Delsarte–Yudin and Cohn–Woo three-point bounds for 22 particles on the sphere S⁶ with the Yukawa repulsion exp(−2r)/r

N = 22 classical particles lie on the unit sphere in ℝ⁷, and r is the chord between two. The energy E sums exp(−2r)/r over all 231 pairs, and E₀ is its minimum.

Bounds are rounded outwards (lower ones down, upper ones up). The percentages that pairs and triples leave or close come from the printed bounds, and shares of the slack are rounded so that they add up.

Write exp(−2r)/r as f(t), with t = x·y = 1 − r²/2. The zonal polynomials of S⁶ are P₁ = t, P₂ = (7t² − 1)/6, P₃ = (3t³ − t)/2, P₄ = (33t⁴ − 18t² + 1)/16, … By the addition theorem, each structure factor S_k = 1 + (1/11) Σ_pairs P_k(t) is a sum of squares. For h = Σ c_k P_k,
E = 242 c₀ − 11 h(1) + Σ_pairs (f − h) + 11 Σ_(k≥1) c_k S_k,
so E₀ ≥ 242 c₀ − 11 h(1) if h ≤ f and c₁, c₂, … ≥ 0.

Where should h touch f? The uniform moments are ⟨t^j⟩ = 0, 1/7, 0, 1/21, … If S₁ to S_m vanished, a particle's 21 partners would have Σ t^j = 22⟨t^j⟩ − 1 = −1, 15/7, −1, 1/21, … up to j = m. Rule m, the Gauss or Radau quadrature for these sums, puts w partners at each root t of a polynomial. As f's derivatives are nonnegative, its Hermite interpolant there is an h ≤ f. Each has c_k ≥ 0, and proves E₀ ≥ 11 Σ w f. The last column is the rule's own 1 + Σ w P_(m+1)(t), which no real configuration can make negative. All entries are calculated from the unrounded t and w.
m | polynomial | t (w) | f(t) | lower bound | S_(m+1)
1 | 21t + 1 | −1/21 (21) | 0.03820 | 8.82 | −2.4
2 | (t + 1)(35t − 2) | −1 (2.08), 2/35 (18.92) | 0.009158, 0.04672 | 9.932 | −1.6
3 | 49t² + 21t − 4 | −4/7 (5.6), 1/7 (15.4) | 0.01627, 0.05568 | 10.4348 | 1.1
At m = 4, the rule has a root outside (−1, 1). Rule 3 has S₅ = 2.0, S₆ = 0.73, S₇ = 0.51, S₈ = 1.2, S₉ = 1.2, and nothing negative up to k = 16, so by duality those degrees add nothing.

For an explicit h of degree 3, round the nodes to −0.6, −0.6, 0.1, 0.1 (doubled where h is tangent). Calculated unrounded and shown to 5 decimals, f's divided differences are
order 0: 0.01562, 0.01562, 0.05094, 0.05094
order 1: 0.02234, 0.05045, 0.10423
order 2: 0.04016, 0.07682
order 3: 0.05238
h = 0.01562 + 0.02234(t + 0.6) + 0.04016(t + 0.6)² + 0.05238(t + 0.6)²(t − 0.1)
= 0.0416 + 0.0831t + 0.09777t² + 0.05238t³
= 0.05556 + 0.10056 P₁ + 0.08381 P₂ + 0.03492 P₃.
Here f − h = (t + 0.6)²(t − 0.1)² f⁽⁴⁾(ξ)/24 ≥ 0, h(1) = 0.27485 and E₀ ≥ 10.42.

Could real particles follow rule 3? Call its shells A, B. The polynomials ℓ_a = Σ ℓ_ak P_k that are 1 on shell a and 0 on the others are 0.2 − 1.4 P₁, 0.8 + 1.4 P₁. Sums of their products would be uniform averages, so a pair in shell c, at t, would carry 22 Σ ℓ_ak ℓ_bk P_k(t)/n_k − ℓ_a(1)δ_bc − ℓ_b(1)δ_ac triangles with the other sides a and b, where n_k = 1, 7 counts harmonics. The table uses the unrounded t and ℓ.
ab on c | Gram determinant | count
AA on A | −0.353 | −0.24
AB on A | 0.42 | 4.84
BB on A | 0.609 | 10.56
AA on B | 0.42 | 1.76
AB on B | 0.609 | 3.84
BB on B | 0.945 | 10.56
The count is negative for AA on A. About one particle, each of its B partners would see others at azimuthal cosines −0.604 (×3.84), 0.125 (×10.56), so (from the unrounded values) their structure factors on S⁵ would start 0, 0, 0.28, 1.26, 1.87, 0.61.

For three distinct particles x, y, z let u = x·y, v = x·z, p = y·z − uv and q = (1 − u²)(1 − v²). The zonal polynomials of the azimuths about x become Q₀ = 1, Q₁ = p, Q₂ = (6p² − q)/5, Q₃ = (8p³ − 3pq)/5, Q₄ = (80p⁴ − 48p²q + 3q²)/35, Q₅ = (24p⁵ − 20p³q + 3pq²)/7, … Averaged over triples, M_k[i, j] = 20⟨u^i v^j Q_k⟩ + ⟨u^(i+j) (1 − u²)^k⟩ is positive semidefinite, by the same addition theorem, and the Gram determinant requires q ≥ p². A semidefinite program adds this up to total degree D, and interval arithmetic verifies its bound.
D | moments | nearest shells t (w) with w > 0.06, uncertified | lower bound | seconds
6 | 22 | −1 (0.1), −0.56 (5.5), −0.05 (1), 0.15 (14.5) | 10.4482 | 0.1
8 | 40 | −0.61 (4.5), −0.28 (1.8), 0.14 (14.2), 0.35 (0.5) | 10.4884 | 0.5
10 | 66 | −0.74 (0.4), −0.56 (5), −0.02 (2.9), 0.17 (12.6), 0.35 (0.1) | 10.4929 | 0.5
12 | 101 | −0.78 (0.1), −0.55 (5.7), −0.3 (0.2), 0.07 (2.1), 0.16 (12.9) | 10.4945 | 2.5
14 | 146 | −0.54 (6.1), 0.15 (14.9) | 10.4946 | 13
16 | 203 | −0.54 (6.1), 0.15 (14.9) | no gain | 21

The best of 1000 numerical descents has, numerically, 7 kinds of site, with t from −0.694 to 0.276. Its verified energy gives 10.4946 ≤ E₀ ≤ 10.5330. Random positions average 15.647, so the correlation energy (the amount that the upper bound saves) is 5.114. Pairs alone leave 1.9% of the correlation energy. Triples close 13.6% of that at D = 6, 54.6% at D = 8, 59.2% at D = 10, 60.8% at D = 12, 60.9% at D = 14 and 60.9% at D = 16, leaving 0.75%.

At D = 8 the gain over pairs (uncertified) falls to 51% without M₀, 28% without M₁ and 59% without M₂. It stays above 95% without any one of q ≥ p², M₃ and M₄. At D = 14, S₁ to S₅ are 0, 0, 0.13, 1.0, 1.9 in the relaxed optimum (where 0 means under 10⁻⁴) and 1.1×10⁻⁵, 0.0039, 0.10, 1.2, 1.8 in the trial. On the trial, the certificate's slack comes from penalized triangles (67%), M₁ (13%), M₃ (11%), M₂ (8%) and smaller terms (1%). No pair's slack can exceed the gap, so interval bounds on it show that a ground state has every r ≥ 0.47.